Choosing N-representability conditions beyond P, Q and G: 6 electrons in 6 orbitals of formaldonitrone with its C–H5 bond stretched to 1.65 Å

Formaldonitrone (CH₃NO, SMILES C=[NH+][O-]), with its C–H5 bond stretched from 1.07 to 1.65 Å. Bond lengths in Å: C–N 1.29; N–O 1.24; C–H4 1.08. We keep 6 electrons in 6 localized RHF/6-31G* orbitals, and freeze the other 18. Filled in the mean field: 1 = σ(C–H5), 2 = σ(C–H4), 3 = π(C–N). Empty: 4 = π*(C–N–O), 5 = σ*(C–H5), 6 = σ*(C–H4).

H = Σ h_pq E_pq + ½ Σ (pq|rs)(E_pq E_rs − δ_qr E_ps), where E_pq = a_p†a_q + b_p†b_q, and a and b annihilate up and down electrons. Our bounds are for this finite model, defined by these rounded integrals, with h_pq = h_qp, (pq|rs) = (qp|rs) = (rs|pq) and all others zero. Repulsion integrals under 10 were replaced by their mean field. All energies are in millihartree.
h11 = −2420, h22 = −2906, h33 = −2424, h44 = −2047, h55 = −2084, h66 = −1929, h12 = −108, h15 = −399, h16 = −9, h25 = −27, h26 = −295, h34 = −253, h56 = −20
(11|11) = 537, (11|22) = 356, (11|33) = 329, (11|44) = 332, (11|55) = 531, (11|66) = 350, (22|22) = 713, (22|33) = 375, (22|44) = 391, (22|55) = 373, (22|66) = 650, (33|33) = 516, (33|44) = 487, (33|55) = 339, (33|66) = 366, (44|44) = 495, (44|55) = 344, (44|66) = 378, (55|55) = 563, (55|66) = 366, (66|66) = 651
(12|12) = 16, (13|13) = 12, (14|14) = 17, (15|15) = 165, (16|16) = 18, (23|23) = 19, (24|24) = 28, (25|25) = 21, (26|26) = 153, (34|34) = 141, (35|35) = 10, (36|36) = 11, (45|45) = 15, (46|46) = 17, (56|56) = 19
(11|12) = 28, (11|15) = 11, (11|16) = −14, (11|25) = 29, (11|26) = 71, (11|34) = 70, (22|15) = 114, (22|16) = 35, (22|25) = −20, (22|26) = 21, (22|34) = 99, (33|15) = 93, (33|16) = −13, (33|26) = 72, (33|34) = −49, (33|56) = −26, (44|15) = 98, (44|26) = 78, (44|34) = −36, (44|56) = −20, (55|12) = 22, (55|16) = −15, (55|25) = 24, (55|26) = 83, (55|34) = 72, (66|12) = −11, (66|15) = 113, (66|16) = 31, (66|25) = −19, (66|26) = −14, (66|34) = 89
(12|15) = 12, (12|25) = 17, (12|26) = 21, (12|34) = 11, (13|14) = 14, (13|35) = 10, (13|45) = 12, (14|24) = 12, (14|35) = 11, (14|45) = 15, (15|26) = 41, (15|34) = 34, (15|56) = −14, (16|26) = −17, (16|56) = 15, (23|24) = 22, (23|36) = 12, (23|46) = 15, (24|36) = 15, (24|45) = 10, (24|46) = 19, (25|26) = 10, (25|56) = 13, (26|34) = 32, (26|56) = −15, (35|45) = 11, (36|46) = 13

How cheaply can we bound the energy E of the lowest singlet to within 0.2? The variational 2-RDM (two-electron reduced density matrix) lower bound, or bootstrap, is a semidefinite program. Its unknowns are the one- and two-body moments (expectation values), and it minimizes ⟨H⟩ under conditions that the true state meets. The moments that it finds, the minimizer, need not be those of any state. They can be taken real, and averaged over spin rotations and the changes of orbitals' signs that leave H unchanged. We start with the sum rules ⟨N⟩ = 6, ⟨E_pq N⟩ = 6⟨E_pq⟩ and ⟨S²⟩ = 0, and with ⟨O†O⟩ ≥ 0 for every O that removes two electrons (the P condition), adds two (Q) or moves one (G). At each step we try further conditions, going on to larger ones, up to a limit, if none gains much. We shortlist them by their results, and from that list keep the cheapest that meets the target, or else the cheapest that gains at least two thirds as much as the best.

For orbital 1, say, α1 = a1†a1, β1 = b1†b1, α1′ = 1 − α1, n1 = E11, m1 = 2 − n1, S1 is its spin, and z1, s1 and d1 project on zero, single and double occupation. A configuration lists the number of electrons in each orbital. The upper bound comes from a trial state, here the lowest singlet eigenvector, at −9666.728. Its main configurations, with their weights rounded down, are 222000 92.1%, 022020 3.5%, 220200 2.7%, 202002 0.62%, 121110 0.31%, 211101 0.12%. Numbers are computed in floating point unless they are called proved. Proved bounds are rounded outwards. Unproved energies and gains can be off by 1 in their last digit, as we round them so that they add up. Working uses the printed numbers, an expectation value given without working uses the unrounded moments, and a 0 may be a small number rounded.

Step 1. P, Q and G give −9672.577, which leaves a gap of 5.849. We show a few of the moments, rounded, in units of 10⁻⁴. We mostly pick ones that differ a lot from the trial state's, or that a test below depends on.
moment | meaning | trial state | minimizer
d4 | π*(C–N–O) doubly occupied | 295 | 345
m2n4 | holes in σ(C–H4) times electrons in π*(C–N–O) | 35 | 138
m3n4 | holes in π(C–N) times electrons in π*(C–N–O) | 1209 | 1372
m3n5 | holes in π(C–N) times electrons in σ*(C–H5) | 84 | 250
n4n5 | electrons in π*(C–N–O) times electrons in σ*(C–H5) | 83 | 255
E62² | a pair from σ(C–H4) to σ*(C–H4) | −1641 | −1797
E31E54 | electrons from σ(C–H5) to π(C–N) and from π*(C–N–O) to σ*(C–H5) | −407 | −582
Against the trial state, the minimizer changes the terms of H that move no electrons by +6.84. Among the others, it saves most on moving a pair from σ(C–H4) to σ*(C–H4) (−2.39), then a pair from π(C–N) to π*(C–N–O) (−2.19), then a pair from σ(C–H5) to σ*(C–H5) (−1.55).
With K = n4 + n5 + n6 electrons excited, ⟨K(K − 1)⟩/⟨K⟩ would be 1 for double excitations alone. It is 1.09 in the trial state and 1.55 in the minimizer, whose excitations come in larger bunches.

To find the numbered tests, we scan thousands of simple inequalities at the minimizer, and pick a few that it breaks, favouring short ones with a large estimated gain. For contrast, we sometimes add one that it meets.

Erdahl's T2 condition is ⟨O†O + OO†⟩ ≥ 0 for any sum O of products of a creator followed by two annihilators. The three-body terms cancel.
(1) This tests the amplitude for moving two electrons from σ(C–H5) and π*(C–N–O) to π(C–N) and σ*(C–H5) with the T2 operators u = b4†a4b5, v = a3†a1a4 and w = b3†b1a4, writing (u,v) for ⟨u†v + vu†⟩.
(u,u) = ⟨α4β4′β5 + α4′β4β5′⟩ = ⟨β4 − α4β4 + α4β5 − β4β5⟩ = 349 − 345 + 65 − 62 = 7
(v,v) = ⟨α1α3′α4 + α1′α3α4′⟩ = ⟨α1′ − α1′α3′ − α1′α4 + α3′α4⟩ = 416 − 58 − 63 + 343 = 638
(w,w) = ⟨β1β3′α4 + β1′β3α4′⟩ = ⟨β1′ − β1′β3′ − β1′α4 + β3′α4⟩ = 416 − 58 − 65 + 343 = 636
(u,v) = ⟨−a3†b5†b4a1⟩ = 145
(u,w) = ⟨−b3†b5†b4b1⟩ = 146
(v,w) = ⟨a1†b3†b1a3⟩ = 8
For O = 4u − v − w, (O,O) = 16(7) + 638 + 636 − 8(145) − 8(146) + 2(8) = −926, which is impossible. The trial state gives 363.

(2) X = α2′ + α3′ − β4 takes integer values, so X(X − 1) ≥ 0.
⟨½X(X − 1)⟩ = ⟨β4 + α2′α3′ − α2′β4 − α3′β4⟩ = 349 + 23 − 36 − 343 = −7, which is impossible. The trial state gives 10.3. Mixing in 7/17.3 ≈ 40% of the trial state would repair it, so alone it can close at most that much of the gap.

T1 is like T2, but for products of three annihilators. Braces limit O to some orbitals. Three sets in braces give the orbitals for each of O's three factors. Doublet or quartet limits O to that spin. We can ask that a few orbitals have a positive reduced density matrix, with only the electron numbers and spins that the other orbitals can complete. Its higher moments are new unknowns, shared with any other condition on those orbitals.
A condition's cost is its number of Lagrange multipliers: one for an equation or inequality, and r(r + 1)/2 for each spin block with r rows, which makes 2034 for P, Q and G. Its least eigenvalue is that of its matrix at the current minimizer, in the moments' units, with a row for each distinct product of operators. Its gain is the rise in the bound when we add it and solve again. A density matrix has a row for each allowed state. Higher moments are chosen to make the least eigenvalue as large as possible, even where kept conditions share them.
To search for good orbitals for a type of condition, we estimate the gains of many choices, solve with up to three of the most promising, and list the best. Other candidates may just take the orbitals of a numbered test. In all we solve with 18 conditions, and list 9.
condition | cost | least eigenvalue | gain
(2) alone | 1 | – | 0.041
T1 on {1,2,5} | 37 | −15 | 0.222
T2 on {1,5}†{3,4}{3,4} | 39 | −54 | 1.011
T2 on {3,4}†{4}{1,5} | 46 | −82 | 1.026
(2) for every choice of orbitals | 60 | – | 0.041
quartet T2 on {4,5}†{1,4,5}{3,4,5} | 78 | −56 | 1.213
doublet T1 on {1,3}{3,4}{3,4,5} | 91 | −52 | 1.114
density matrix of {1,2,6} | 105 | −2.2 | 0.557
density matrices of all pairs | 225 | −2.7 | 0.031
We keep T2 on {1,5}†{3,4}{3,4}, and the gap falls to 4.838.

Step 2.
moment | meaning | trial state | minimizer
d5 | σ*(C–H5) doubly occupied | 377 | 393
z2 | σ(C–H4) empty | 73 | 99
m1m2 | holes in σ(C–H5) times holes in σ(C–H4) | 33 | 171
m1n6 | holes in σ(C–H5) times electrons in σ*(C–H4) | 41 | 180
E62² | a pair from σ(C–H4) to σ*(C–H4) | −1641 | −1778
⟨K(K − 1)⟩/⟨K⟩ is 1.47, against 1.09 in the trial state.

(3) W = S4·S5 − S3·S5 vanishes unless σ*(C–H5) has an unpaired electron. If only orbital 4 has one too, W ≥ −¾, and if only 3 has, W ≥ −¼. If both have, W is 0 in the quartet and ±½√3 in the doublets. So, rounding down, W ≥ −⅞ s5.
⟨⅞ s5 + S4·S5 − S3·S5⟩ = ⅞(26) + (−19) − 12 = −8.25, which is impossible. The trial state gives 16.6. So alone it can close at most 8.25/24.85 ≈ 33% of the gap.

(4) The spin of π*(C–N–O) can couple to σ(C–H4) only while that holds one electron, and S2·S4 is −¾ in a singlet and ¼ in a triplet. So S2·S4 ≤ ¼ s2.
⟨¼ s2 − S2·S4⟩ = ¼(14) − 10 = −6.5, which is impossible. The trial state gives 7. So alone it can close at most 6.5/13.5 ≈ 48% of the gap.

(5) This tests the amplitude for moving two electrons from σ(C–H4) and π*(C–N–O) to π(C–N) and σ*(C–H4) with the T2 operators u = b2†a2a6, v = b1†a3a4 and w = b3†a2a4.
(u,u) = ⟨α2β2′α6 + α2′β2α6′⟩ = ⟨α2′ − α2′β2′ − α2′α6 + β2′α6⟩ = 106 − 99 − 99 + 94 = 2
(v,v) = ⟨β1′α3α4 + β1α3′α4′⟩ = ⟨α3′ − β1′α3′ + β1′α4 − α3′α4⟩ = 338 − 53 + 46 − 330 = 1
(w,w) = ⟨α2β3′α4 + α2′β3α4′⟩ = ⟨α2′ − α2′β3′ − α2′α4 + β3′α4⟩ = 106 − 32 − 37 + 326 = 363
(u,v) = 0
(u,w) = ⟨−a6†b3†b2a4⟩ = 78
(v,w) = ⟨−a3†b3†b1a2⟩ = −54
For O = 5u − 3v − w, (O,O) = 25(2) + 9(1) + 363 − 30(0) − 10(78) + 6(−54) = −682, which is impossible. The trial state gives 162. So alone it can close at most 682/844 ≈ 81% of the gap.

T2′ extends T2 by letting each of its two squares add its own single annihilators, on any of the same orbitals, to O.
We solve with 31 conditions, and list 12. From a long list like this one we also drop some at random, but never the best of all.
condition | cost | least eigenvalue | gain
(3) alone | 1 | – | 0.032
(5) alone | 1 | – | 0.463
(4) alone | 1 | – | 0.029
(5) with any coefficients | 6 | −21 | 0.497
density matrix of {2,4} | 15 | −3.2 | 0.029
T1 on {1,2,6} | 37 | −9.8 | 0.164
quartet T2 on {4,5}†{1,4,5}{3,4,5} | 78 | −20 | 0.258
density matrix of {3,4,5} | 105 | −0.91 | 0.142
T1 on {2,6}{2,3,6}{2,4,6} | 115 | −28 | 0.517
T1 on {1,2,5,6} | 220 | −35 | 0.908
T1 on {2,3}{4,6}{1,2,3,4} | 289 | −31 | 1.073
T2′ on {2,6}†{2,6}{3,4} | 336 | −39 | 0.656
We keep T1 on {1,2,5,6}, and the gap falls to 3.930.

Step 3. The unit is now 10⁻⁵.
moment | meaning | trial state | minimizer
d4 | π*(C–N–O) doubly occupied | 2946 | 3273
d5 | σ*(C–H5) doubly occupied | 3773 | 3891
m2n4 | holes in σ(C–H4) times electrons in π*(C–N–O) | 346 | 1532
n4n6 | electrons in π*(C–N–O) times electrons in σ*(C–H4) | 250 | 1180
E62² | a pair from σ(C–H4) to σ*(C–H4) | −16413 | −17397
⟨K(K − 1)⟩/⟨K⟩ is 1.35, against 1.09 in the trial state.

(6) Let T = S1 + S2 + S3, the spin of σ(C–H5), σ(C–H4) and π(C–N), and X = s3 − s1 − s2. If just 3 is singly occupied, X = 1 and a spin is left over, so T² ≥ ¾. Otherwise X ≤ 0. So T² ≥ ¾X.
⟨T² − ¾X⟩ = ⟨(3/2) s1 + (3/2) s2 + 2 S1·S2 + 2 S1·S3 + 2 S2·S3⟩ = (3/2)(400) + (3/2)(235) + 2(−20) + 2(−246) + 2(−95) = 230.5, so it holds. The trial state gives 480.

(7) This tests the amplitude for moving two electrons from σ(C–H4) and σ*(C–H5) to σ(C–H5) and σ*(C–H4) with the T2 operators u = b4†a4a6, v = b5†a5a6 and w = b1†a2a5.
(u,u) = ⟨α4β4′α6 + α4′β4α6′⟩ = ⟨β4 − α4β4 + α4α6 − β4α6⟩ = 3451 − 3273 + 259 − 331 = 106
(v,v) = ⟨α5β5′α6 + α5′β5α6′⟩ = ⟨β5 − α5β5 + α5α6 − β5α6⟩ = 4070 − 3891 + 185 − 187 = 177
(w,w) = ⟨β1′α2α5 + β1α2′α5′⟩ = ⟨α2′ − β1′α2′ + β1′α5 − α2′α5⟩ = 1051 − 289 + 3924 − 228 = 4458
(u,v) = ⟨−a4†b5†b4a5⟩ = −152
(u,w) = 0
(v,w) = ⟨a6†b1†b5a2⟩ = 628
For O = 9u + 9v − w, (O,O) = 81(106) + 81(177) + 4458 + 162(−152) − 18(0) − 18(628) = −8547, which is impossible. The trial state gives 1344.

(8) X = α4 + α5 + α6 − β4 − β5 takes integer values, so X(X − 1) ≥ 0.
⟨½X(X − 1)⟩ = ⟨β4 + β5 − α4β4 + α4α5 − β4α5 − α4β5 + β4β5 + α4α6 − β4α6 − α5β5 + α5α6 − β5α6⟩ = 3451 + 4070 − 3273 + 315 − 467 − 467 + 315 + 259 − 331 − 3891 + 185 − 187 = −21, which is impossible. The trial state gives 69. So alone it can close at most 21/90 ≈ 23% of the gap.

The stability condition is ⟨[O†, [H, O]]⟩ ≥ 0 for every combination O of the E_pq, which keeps N and S and so can't lower the energy.
We solve with 26 conditions, and list 12.
condition | cost | least eigenvalue | gain
(8) alone | 1 | – | 0.022
(7) alone | 1 | – | 0.193
(6) alone | 1 | – | 0.000
(8) for every choice of orbitals | 60 | – | 0.022
density matrix of {1,2,3} | 105 | −19 | 0.199
T2 on {2,6}†{2,6}{3,4} | 172 | −266 | 0.573
T1 on {2,3,4,6} | 220 | −240 | 0.653
T1 on {2,3}{4,6}{1,2,3,4} | 289 | −215 | 0.776
quartet T2 on {1,3,4,5} | 300 | −229 | 0.452
T2 on {1,2,5,6}†{2,6}{3,4} | 664 | −287 | 0.867
stability condition | 666 | – | 0.000
T1 on {4,6}{2,5,6}{1,2,3,4} | 808 | −285 | 1.310
We keep T1 on {4,6}{2,5,6}{1,2,3,4}, and the gap falls to 2.620.

Step 4. The unit is now 10⁻⁴.
moment | meaning | trial state | minimizer
d4 | π*(C–N–O) doubly occupied | 295 | 312
d5 | σ*(C–H5) doubly occupied | 377 | 390
m2n4 | holes in σ(C–H4) times electrons in π*(C–N–O) | 35 | 123
n4n6 | electrons in π*(C–N–O) times electrons in σ*(C–H4) | 25 | 102
E51E43 | electrons from σ(C–H5) to σ*(C–H5) and from π(C–N) to π*(C–N–O) | −629 | −740
Against the trial state, the minimizer changes the terms of H that move no electrons by +3.90. Among the others, it saves most on moving two electrons from σ(C–H5) and π(C–N) to π*(C–N–O) and σ*(C–H5) (−0.92), then two electrons from σ(C–H4) and π(C–N) to π*(C–N–O) and σ*(C–H4) (−0.84), then a pair from σ(C–H5) to σ*(C–H5) (−0.68).
⟨K(K − 1)⟩/⟨K⟩ is 1.29, against 1.09 in the trial state.

(9) This tests the amplitude for moving two electrons from σ(C–H4) and σ*(C–H5) to σ(C–H5) and σ*(C–H4) with the T2 operators u = b4†a4a6, v = b5†a5a6, w = b5†a3a4 and x = b1†a2a5.
(u,u) = ⟨α4β4′α6 + α4′β4α6′⟩ = ⟨β4 − α4β4 + α4α6 − β4α6⟩ = 337 − 312 + 20 − 31 = 14
(v,v) = ⟨α5β5′α6 + α5′β5α6′⟩ = ⟨β5 − α5β5 + α5α6 − β5α6⟩ = 412 − 390 + 13 − 14 = 21
(w,w) = ⟨α3α4β5′ + α3′α4′β5⟩ = ⟨α4 − α3′α4 + α3′β5 − α4β5⟩ = 337 − 315 + 34 − 46 = 10
(x,x) = ⟨β1′α2α5 + β1α2′α5′⟩ = ⟨α2′ − β1′α2′ + β1′α5 − α2′α5⟩ = 99 − 24 + 396 − 21 = 450
(u,v) = ⟨−a4†b5†b4a5⟩ = −18
(u,w) = ⟨a6†b5†b4a3⟩ = −3
(u,x) = 0
(v,w) = ⟨a5†a6†a4a3⟩ = −2
(v,x) = ⟨a6†b1†b5a2⟩ = 59
(w,x) = 0
For O = 8u + 8v + 2w − x, (O,O) = 64(14) + 64(21) + 4(10) + 450 + 128(−18) + 32(−3) − 16(0) + 32(−2) − 16(59) − 4(0) = −678, which is impossible. The trial state gives 135.

(10) The spin of π(C–N) can't pair fully with σ(C–H5) and σ(C–H4) at once. They have spin j ≤ 1, and its product with a spin ½ is at least −(j + 1)/2. So S3·(S1 + S2) ≥ −s3.
⟨s3 + S1·S3 + S2·S3⟩ = 47 + (−27) + (−15) = 5, so it holds. The trial state gives 12.2.

We solve with 31 conditions, and list 12.
condition | cost | least eigenvalue | gain
(9) with any coefficients | 10 | −5.5 | 0.198
density matrix of {1,2,3} | 105 | −0.16 | 0.039
quartet T2 on {1,2,3}†{2,4,6}{3,4,6} | 171 | −4.9 | 0.067
T2 on {1,2,3,4}†{5}{1,3,5} | 246 | −7.5 | 0.062
T2′ on {1,2,3} | 606 | −1.4 | 0.028
doublet T1 on {1,2,3,4,5} | 820 | −18 | 0.668
T2 on {1,4,5}†{4,5}{2,3,6} | 837 | −6.4 | 0.213
density matrix of {1,2,3,4} | 860 | −0.57 | 0.584
T1 on {1,2,3,4,5} | 875 | −18 | 0.668
T2 on {1,2,3}†{1,2,3}{4,5,6} | 1863 | −15 | 0.703
all of T1 | 2695 | −20 | 1.539
quartet T2 on {1,2,3,5,6}†{1,3,4,5,6}{2,3,4,5,6} | 2850 | −19 | 1.362
We keep all of T1, and the gap falls to 1.081.

Step 5. The unit is now 10⁻⁵.
moment | meaning | trial state | minimizer
z1 | σ(C–H5) empty | 3778 | 3844
m2n4 | holes in σ(C–H4) times electrons in π*(C–N–O) | 346 | 801
n4n6 | electrons in π*(C–N–O) times electrons in σ*(C–H4) | 250 | 667
S1·S3 | spin correlation of σ(C–H5) and π(C–N) | −237 | −287
E51E43 | electrons from σ(C–H5) to σ*(C–H5) and from π(C–N) to π*(C–N–O) | −6292 | −7476

(11) This tests the amplitude for moving two electrons from σ(C–H4) and σ*(C–H5) to σ(C–H5) and σ*(C–H4) with the T2 operators u = b1†a1a2, v = b3†a2a3 and w = b5†a1a6.
(u,u) = ⟨α1β1′α2 + α1′β1α2′⟩ = ⟨β1′ − α1′β1′ + α1′α2′ − β1′α2′⟩ = 4099 − 3844 + 177 − 209 = 223
(v,v) = ⟨α2α3β3′ + α2′α3′β3⟩ = ⟨β3′ + α2′α3′ − α2′β3′ − α3′β3′⟩ = 3237 + 99 − 180 − 2972 = 184
(w,w) = ⟨α1β5′α6 + α1′β5α6′⟩ = ⟨α6 + α1′β5 − α1′α6 − β5α6⟩ = 897 + 3904 − 184 − 148 = 4469
(u,v) = ⟨a1†b3†b1a3⟩ = 191
(u,w) = ⟨−a6†b1†b5a2⟩ = −523
(v,w) = 0
For O = 8u − 8v + w, (O,O) = 64(223) + 64(184) + 4469 − 128(191) + 16(−523) − 16(0) = −2299, which is impossible. The trial state gives 1210. So alone it can close at most 2299/3509 ≈ 66% of the gap.

We solve with 10 conditions, and list 7.
condition | cost | least eigenvalue | gain
(11) alone | 1 | – | 0.030
(11) with any coefficients | 6 | −18 | 0.032
density matrix of {1,2,5,6} | 860 | −2.3 | 0.314
T1 on {1,2,3,4,5} | 875 | 1.7 | 0.000
quartet T2 on {1,2,3,5,6}†{1,3,4,5,6}{2,3,4,5,6} | 2850 | −46 | 0.262
quartet T2 | 4095 | −59 | 0.336
T2 on {1,2,3,4,5,6}†{1,2,3,6}{1,2,3,5,6} | 12270 | −105 | 0.426
The last addition has cut the gain of T1 on {1,2,3,4,5} from 0.668 to 0.000. We keep the density matrix of {1,2,5,6}, and the gap falls to 0.767.

Step 6. The unit is now 10⁻⁴.
moment | meaning | trial state | minimizer
m2m3 | holes in σ(C–H4) times holes in π(C–N) | 25 | 45
m2n4 | holes in σ(C–H4) times electrons in π*(C–N–O) | 35 | 57
n4n6 | electrons in π*(C–N–O) times electrons in σ*(C–H4) | 25 | 46
E51² | a pair from σ(C–H5) to σ*(C–H5) | −3779 | −3805
E51E43 | electrons from σ(C–H5) to σ*(C–H5) and from π(C–N) to π*(C–N–O) | −629 | −727

We solve with 4 conditions, and list 3.
condition | cost | least eigenvalue | gain
density matrix of {1,2,3,5} | 860 | −0.01 | 0.087
density matrices of {1,2,3,4} and {1,2,3,5} | 1720 | −0.06 | 0.180
quartet T2 | 4095 | −4.0 | 0.183
We keep the density matrices of {1,2,3,4} and {1,2,3,5}, and the gap falls to 0.587.

Step 7.
moment | meaning | trial state | minimizer
m2 | holes in σ(C–H4) | 178 | 184
n5 | electrons in σ*(C–H5) | 803 | 813
S1·S4 | spin correlation of σ(C–H5) and π*(C–N–O) | 2 | 4
E51E43 | electrons from σ(C–H5) to σ*(C–H5) and from π(C–N) to π*(C–N–O) | −629 | −703
E51E62 | electrons from σ(C–H5) to σ*(C–H5) and from σ(C–H4) to σ*(C–H4) | −653 | −696
Against the trial state, the minimizer changes the terms of H that move no electrons by +1.20. Among the others, it saves most on moving two electrons from σ(C–H5) and π(C–N) to π*(C–N–O) and σ*(C–H5) (−0.43), then two electrons from σ(C–H5) and σ(C–H4) to σ*(C–H5) and σ*(C–H4) (−0.36), then a pair from π(C–N) to π*(C–N–O) (−0.26).

We solve with 4 conditions, and list 3.
condition | cost | least eigenvalue | gain
stability condition | 666 | – | 0.000
density matrix of {1,2,3,6} | 860 | −0.02 | 0.133
quartet T2 | 4095 | −2.6 | 0.103
We keep the density matrix of {1,2,3,6}, and the gap falls to 0.454.

Step 8.
moment | meaning | trial state | minimizer
m2 | holes in σ(C–H4) | 178 | 182
n5 | electrons in σ*(C–H5) | 803 | 809
S3·S4 | spin correlation of π(C–N) and π*(C–N–O) | −3 | −5
E51E43 | electrons from σ(C–H5) to σ*(C–H5) and from π(C–N) to π*(C–N–O) | −629 | −706
E51E62 | electrons from σ(C–H5) to σ*(C–H5) and from σ(C–H4) to σ*(C–H4) | −653 | −693

We solve with 3 conditions, and list 2.
condition | cost | least eigenvalue | gain
density matrix of {1,2,4,5} | 860 | 0.01 | 0.020
quartet T2 | 4095 | −2.9 | 0.119
We keep quartet T2, and the gap falls to 0.335.

We stop here, at our limit of eight steps.

These eight additions cost 11297, and fall short of the target. Leaving out each addition in turn would lose 0.000, 0.000, 0.000, 0.056, 0.228, 0.145, 0.149 and 0.119. For comparison, P, Q and G would leave 1.081 with all of T1 at a cost of 2695, or 0.098 with all of T2′ at a cost of 30201.

For the conditions that we kept, the Lagrange multipliers write H as a constant plus terms with nonnegative expectation values (a sum-of-squares certificate, too long to print). Rounding them and the trial state, checking in exact arithmetic and rounding the result outwards proves −9667.064 ≤ E ≤ −9666.728.
Evaluating the certificate in the trial state shows where the remaining gap is, rounded so as to add up: 0.005 in P, 0.003 in Q, 0.126 in G, 0.042 in all of T1, 0.031 in the density matrix of {1,2,5,6}, 0.037 in the density matrices of {1,2,3,4} and {1,2,3,5}, 0.025 in the density matrix of {1,2,3,6} and 0.066 in quartet T2. The other conditions have under 0.001 each.